TM gap above band 4 of a rectangular photonic crystal of round rods, with plane group pg

Light in the plane of an infinite crystal obeys −∇²E = (2πν)² εE, for the field perpendicular to the plane, where ν is 1 over the vacuum wavelength. The cell is spanned by perpendicular vectors of lengths 1 and 0.8. With centres in fractional coordinates, ε = 16 in discs of radius 0.1 centred at (1/2, 0.05) and (1/2, 0.55); ε = 16 in discs of radius 0.07 centred at (0.15, 0.35) and (0.85, 0.85); and ε = 1 elsewhere. Bound max ν₄(k) and min ν₅(k) over the Brillouin zone.

Bounds, including that on |k|, are rounded outwards (lower ones down, upper ones up). So are the percentages that bound gap/midgap, which come from the printed bounds on ν.

Wave vectors are listed in the reciprocal basis, so exp(2πi G·r) is periodic for integers G = (h, j), and |G|² = h² + 1.5625j². The discs fill f = 2×π×0.1²/0.8 ≈ 0.07854 and 2×π×0.07²/0.8 ≈ 0.03848 of the cell. So ε has mean 2.755 and Fourier coefficients 15 × Σ f F S, where F = 2J₁(x)/x at x = 2π|G| × radius, and S is the mean of exp(−2πi G·r) over the centres. These are the first few, with each entry calculated from unrounded values:

G | G² | x | F | S | coefficient
(1, 0) | 1 | 0.63, 0.44 | 0.951, 0.976 | −1, 0.588 | −0.790
(0, 1) | 1.5625 | 0.79, 0.55 | 0.925, 0.963 | 0, 0 | 0
(1, 1) | 2.5625 | 1.01, 0.70 | 0.879, 0.939 | 0, −0.655 + 0.476i | −0.355 + 0.258i
(2, 0) | 4 | 1.26, 0.88 | 0.815, 0.906 | 1, −0.309 | 0.799
(2, 1) | 5.5625 | 1.48, 1.04 | 0.749, 0.871 | 0, −0.769 + 0.559i | −0.387 + 0.281i
(0, 2) | 6.25 | 1.57, 1.10 | 0.722, 0.856 | 0.809 − 0.588i, −0.309 + 0.951i | 0.535 − 0.030i
(1, 2) | 7.25 | 1.69, 1.18 | 0.682, 0.835 | −0.809 + 0.588i, −0.182 + 0.559i | −0.738 + 0.742i

Write [g] for a function's matrix in the kept plane waves. Ritz's method, with [ε], gives upper bounds. By Cauchy–Schwarz, multiplication by a positive g is at least the operator that is [1/g]⁻¹ on those waves and 0 on the rest. Apply that to g = c − ε, with a constant c > 16. The omitted waves then decouple and see ε = c. So replacing [ε] by c − [1/g]⁻¹ gives lower bounds, so long as each omitted wave has |k + G|² ≥ cν².

Symmetry and time reversal leave 1/4 of the zone, a quadrilateral with corners Γ = (0, 0), X = (1/2, 0), Y = (0, 1/2) and S = (1/2, 1/2). There |k| ≤ 0.8004, so c = (least omitted |G| − 0.8004)²/0.95², rounded down, serves up to ν = 0.95. Where a coarse search puts the edges:

waves | next G² | c | ν₄ at X | ν₅ at X | time
15 | 6.25 | 3.2 | ≤ 0.668, no lower bound | ≤ 0.967, no lower bound | 4 ms
47 | 18.0625 | 13.1 | ≤ 0.610, no lower bound | ≤ 0.892, no lower bound | 8 ms
133 | 55.0625 | 48.5 | [0.585, 0.598] | [0.819, 0.838] | 66 ms
353 | 140.5625 | 135 | [0.5938, 0.5965] | [0.8319, 0.8356] | 0.8 s

With 353 waves, the symmetry points and corners have:

k | vacuum ν² | ν₄ | ν₅
Γ | 0, 1 (×2), 25/16 (×2) | [0.554, 0.558] | [0.833, 0.838]
X | 1/4 (×2), 29/16 (×4) | [0.593, 0.597] | [0.831, 0.836]
Y | 0.39 (×2), 1.39 (×4) | [0.541, 0.545] | [0.867, 0.871]
S | 0.64 (×4), 2.64 (×4) | [0.500, 0.503] | [0.883, 0.887]

The quadratic form is convex in k. So on a triangle, the top Ritz value in the centre's four lowest states is greatest at a corner, and bounds ν₄ from above. Five triangles give ν₄ ≤ 0.6187, as the worst cell keeps the better bound that the same test gave on a larger cell, from which it was cut:

corners | its ν there | bound kept from a larger cell
Γ, Y, (1/4, 1/4) | 0.5899, 0.5844, 0.5828 | –
Γ, X, (1/4, 1/4) | 0.5789, 0.6207, 0.5857 | 0.6187 on Γ, X, S
(1/4, 1/4), Y, S | 0.5897, 0.5868, 0.5297 | –
(1/4, 1/4), X, (1/2, 1/4) | 0.5812, 0.6135, 0.5823 | –
(1/4, 1/4), (1/2, 1/4), S | 0.5896, 0.5813, 0.5242 | –

For ν₅, take the lower-bound form, replace it by its tangent in k at the centre, and add a large penalty, of rank four, on its own four lowest states there. The least eigenvalue is then at most ν₅², and concave in k, so it's least at a corner. Five triangles give ν₅ ≥ 0.7993:

corners | its ν there
Γ, Y, (1/4, 1/4) | 0.7993, 0.8213, 0.8410
Γ, X, (1/4, 1/4) | 0.8107, 0.8145, 0.8351
(1/4, 1/4), Y, S | 0.8377, 0.8324, 0.8581
(1/4, 1/4), X, (1/2, 1/4) | 0.8393, 0.8144, 0.8463
(1/4, 1/4), (1/2, 1/4), S | 0.8411, 0.8467, 0.8656

Now bisect the worst cell repeatedly, each half keeping its parent's bound if that is better.

triangles | max ν₄ ≤ | min ν₅ ≥ | gap/midgap ≥ | time
2 + 2 | 0.6335 | 0.7688 | 19.2% | 0.5 s
5 + 5 | 0.6187 | 0.7993 | 25.4% | 1.6 s
20 + 20 | 0.5967 | 0.8295 | 32.6% | 7.1 s
20 + 80 | 0.5967 | 0.8319 | 32.9% | 23 s

So 0.5967 < ν < 0.8319 has no TM mode. Conversely ν₄ ≥ 0.5938 at X and ν₅ ≤ 0.8356 there too, which encloses both edges and limits the ratio to 33.9%. Before rounding, the cutoff's uncertainty in those two levels makes up nearly all of the enclosures' combined width. Those two Ritz states hold 91% and 75% of their electric energy where ε = 16.

TE modes fill this gap: band 2 runs from below 0.47 at X to above 0.815 at Γ and band 4 runs from below 0.734 at S to above 0.949 at X.

With 147 waves and other sizes:

radius | max ν₄ | min ν₅
0.085, 0.055 | [0.662, 0.690] | [0.920, 0.952]
0.095, 0.065 | [0.604, 0.624] | [0.845, 0.876]
0.105, 0.075 | [0.556, 0.574] | [0.774, 0.805]
0.115, 0.085 | [0.519, 0.534] | [0.711, 0.741]

Raising ε anywhere lowers every frequency, so 0.69 < ν < 0.711 stays free of TM modes even if each radius errs independently by up to 0.015.